Local energies for hard-core bosons on a graph of seven sites and nine bonds

The bonds ⟨ij⟩ are 1–2, 1–3, 2–4, 2–5, 3–4, 3–6, 3–7, 5–6, 5–7. N bosons, at most one to a site, have H = Σ [V nᵢnⱼ − t(bᵢ†bⱼ + bⱼ†bᵢ)]. Enclose the lowest eigenvalue E₀ for
  (a) N = 5; t = 1; V = 4 on 1–3, 3–4, 3–6, 3–7 and −2 elsewhere
  (b) N = 5; t = 1; V = 8
  (c) N = 5; t = 2 on 2–5 and 1 elsewhere; V = −2 on 2–5, 1 on 1–2, 2–4, 5–6, 5–7 and 3 elsewhere

Bounds are rounded outwards (lower ones down, upper ones up). Percentages come from the rounded numbers as printed.

(a) No off-diagonal element is positive, so by Perron–Frobenius some ground state is nonnegative and has every symmetry. Up to the site permutations (1 6 4 7)(2 5) and (1 4), the amplitudes (with their weights) are ψ₁ on 1111100 (2), ψ₂ on 1111010 (4), ψ₃ on 1110110 (4), ψ₄ on 1110011 (4), ψ₅ on 1101110 (4), ψ₆ on 1101011 (2), ψ₇ on 1011011 (1). The weight w counts the configurations that share an amplitude. H is symmetric for the squared norm Σ wψ², and ⟨H⟩ = Σ wψ(Hψ)/Σ wψ². On the amplitudes, H acts as
  (Hψ)₁ = 2ψ₁ − 2ψ₂ − 2ψ₅
  (Hψ)₂ = −ψ₁ + 8ψ₂ − ψ₄ − ψ₆
  (Hψ)₃ = 2ψ₃ − 2ψ₄ − 2ψ₅
  (Hψ)₄ = −ψ₂ − 2ψ₃ + 10ψ₄ − ψ₆ − ψ₇
  (Hψ)₅ = −ψ₁ − 2ψ₃ − 8ψ₅ − ψ₆
  (Hψ)₆ = −2ψ₂ − 2ψ₄ − 2ψ₅ − 5ψ₆
  (Hψ)₇ = −4ψ₄ + 16ψ₇
The row sums are −2, 5, −2, 5, −12, −11, 12, so E₀ ≥ −12 (Gershgorin).

For any positive ψ, the lowest level is a weighted average of the entry-by-entry ratios Hψ/ψ, as the overlap of ψ with that nonnegative ground state shows. So the least ratio is a lower bound (Barta), while ⟨H⟩ is an upper bound. ψ = (1, 1, 1, 1, 4, 3, 1) gives Hψ = (−8, 3, −8, 3, −38, −27, 12), with ratios −8, 3, −8, 3, −9.5, −9, 12. The least gives E₀ ≥ −19/2 = −9.5, and ⟨H⟩ = (−16 + 12 − 32 + 12 − 608 − 162 + 12)/(2 + 4 + 4 + 4 + 64 + 18 + 1) = −782/97 ≤ −8.0618.

ψ = (4, 1, 4, 2, 20, 11, 1) gives Hψ = (−34, −9, −36, −1, −183, −101, 8), with ratios of about −8.5, −9, −9, −0.5, −9.15, −9.18, 8. The least gives E₀ ≥ −101/11 ≥ −9.1819, and ⟨H⟩ = (−272 − 36 − 576 − 8 − 14640 − 2222 + 8)/(32 + 4 + 64 + 16 + 1600 + 242 + 1) ≤ −9.0587.

ψ = (13, 4, 13, 4, 68, 37, 1) gives Hψ = (−118, −22, −118, −28, −620, −337, 0), with ratios of about −9.08, −5.5, −9.08, −7, −9.12, −9.11, 0. The least gives E₀ ≥ −155/17 ≥ −9.1177, and ⟨H⟩ = (−3068 − 352 − 6136 − 448 − 168640 − 24938)/(338 + 64 + 676 + 64 + 18496 + 2738 + 1) ≤ −9.0978.

Hence −9.1177 ≤ E₀ ≤ −9.0978, a gap of 1.8% of the trial energy's depth below the best unsymmetrized configuration (at −8). Numerically (uncertified) E₀ ≈ −9.1012, so the lower bound has 83% of the slack.

(b) Now
  (Hψ)₁ = 40ψ₁ − 2ψ₂ − 2ψ₅
  (Hψ)₂ = −ψ₁ + 40ψ₂ − ψ₄ − ψ₆
  (Hψ)₃ = 40ψ₃ − 2ψ₄ − 2ψ₅
  (Hψ)₄ = −ψ₂ − 2ψ₃ + 32ψ₄ − ψ₆ − ψ₇
  (Hψ)₅ = −ψ₁ − 2ψ₃ + 32ψ₅ − ψ₆
  (Hψ)₆ = −2ψ₂ − 2ψ₄ − 2ψ₅ + 15ψ₆
  (Hψ)₇ = −4ψ₄ + 32ψ₇
The row sums are 36, 37, 36, 27, 28, 9, 28, so E₀ ≥ 9.

ψ = (1, 1, 1, 1, 1, 6, 1) gives Hψ = (36, 32, 36, 22, 23, 84, 28), with ratios 36, 32, 36, 22, 23, 14, 28. The least gives E₀ ≥ 14, and ⟨H⟩ = (72 + 128 + 144 + 88 + 92 + 1008 + 28)/(2 + 4 + 4 + 4 + 4 + 72 + 1) = 120/7 ≤ 17.1429.

ψ = (1, 1, 1, 1, 1, 13, 1) gives Hψ = (36, 25, 36, 15, 16, 189, 28), with ratios of about 36, 25, 36, 15, 16, 14.54, 28. The least gives E₀ ≥ 189/13 ≥ 14.5384, and ⟨H⟩ = (72 + 100 + 144 + 60 + 64 + 4914 + 28)/(2 + 4 + 4 + 4 + 4 + 338 + 1) = 1794/119 ≤ 15.0757.

ψ = (1, 2, 1, 3, 3, 46, 1) gives Hψ = (30, 30, 28, 45, 47, 674, 20), with ratios of about 30, 15, 28, 15, 15.67, 14.65, 20. The least gives E₀ ≥ 337/23 ≥ 14.6521, and ⟨H⟩ = (60 + 240 + 112 + 540 + 564 + 62008 + 20)/(2 + 16 + 4 + 36 + 36 + 4232 + 1) ≤ 14.6855.

Hence 14.6521 ≤ E₀ ≤ 14.6855, a gap of 2.5% of the trial energy's depth below the best unsymmetrized configuration (at 16). Numerically E₀ ≈ 14.6728, so the lower bound has 62% of the slack.

(c) Now
  (Hψ)₁ = 6ψ₁ − 2ψ₂ − 2ψ₅
  (Hψ)₂ = −ψ₁ + 11ψ₂ − 2ψ₄ − ψ₆
  (Hψ)₃ = 6ψ₃ − 2ψ₄ − 2ψ₅
  (Hψ)₄ = −2ψ₂ − 2ψ₃ + 10ψ₄ − ψ₆ − ψ₇
  (Hψ)₅ = −ψ₁ − 2ψ₃ + ψ₅ − ψ₆
  (Hψ)₆ = −2ψ₂ − 2ψ₄ − 2ψ₅
  (Hψ)₇ = −4ψ₄ + 12ψ₇
The row sums are 2, 7, 2, 4, −3, −6, 8, so E₀ ≥ −6.

ψ = (1, 1, 1, 1, 3, 5, 1) gives Hψ = (−2, 3, −2, 0, −5, −10, 8), with ratios of about −2, 3, −2, 0, −1.67, −2, 8. The least gives E₀ ≥ −2, and ⟨H⟩ = (−4 + 12 − 8 − 60 − 100 + 8)/(2 + 4 + 4 + 4 + 36 + 50 + 1) = −152/101 ≤ −1.5049.

ψ = (4, 3, 4, 3, 12, 20, 1) gives Hψ = (−6, 3, −6, −5, −20, −36, 0), with ratios of about −1.5, 1, −1.5, −1.67, −1.67, −1.8, 0. The least gives E₀ ≥ −9/5 = −1.8, and ⟨H⟩ = (−48 + 36 − 96 − 60 − 960 − 1440)/(32 + 36 + 64 + 36 + 576 + 800 + 1) = −856/515 ≤ −1.6621.

ψ = (16, 10, 16, 12, 49, 84, 4) gives Hψ = (−22, −14, −26, −20, −83, −142, 0), with ratios of about −1.375, −1.4, −1.625, −1.67, −1.69, −1.69, 0. The least gives E₀ ≥ −83/49 ≥ −1.6939, and ⟨H⟩ = (−704 − 560 − 1664 − 960 − 16268 − 23856)/(512 + 400 + 1024 + 576 + 9604 + 14112 + 16) ≤ −1.6770.

Hence −1.6939 ≤ E₀ ≤ −1.6770, a gap of 0.63% of the trial energy's depth below the best unsymmetrized configuration (at 1). Numerically E₀ ≈ −1.6776, so the lower bound has 96% of the slack.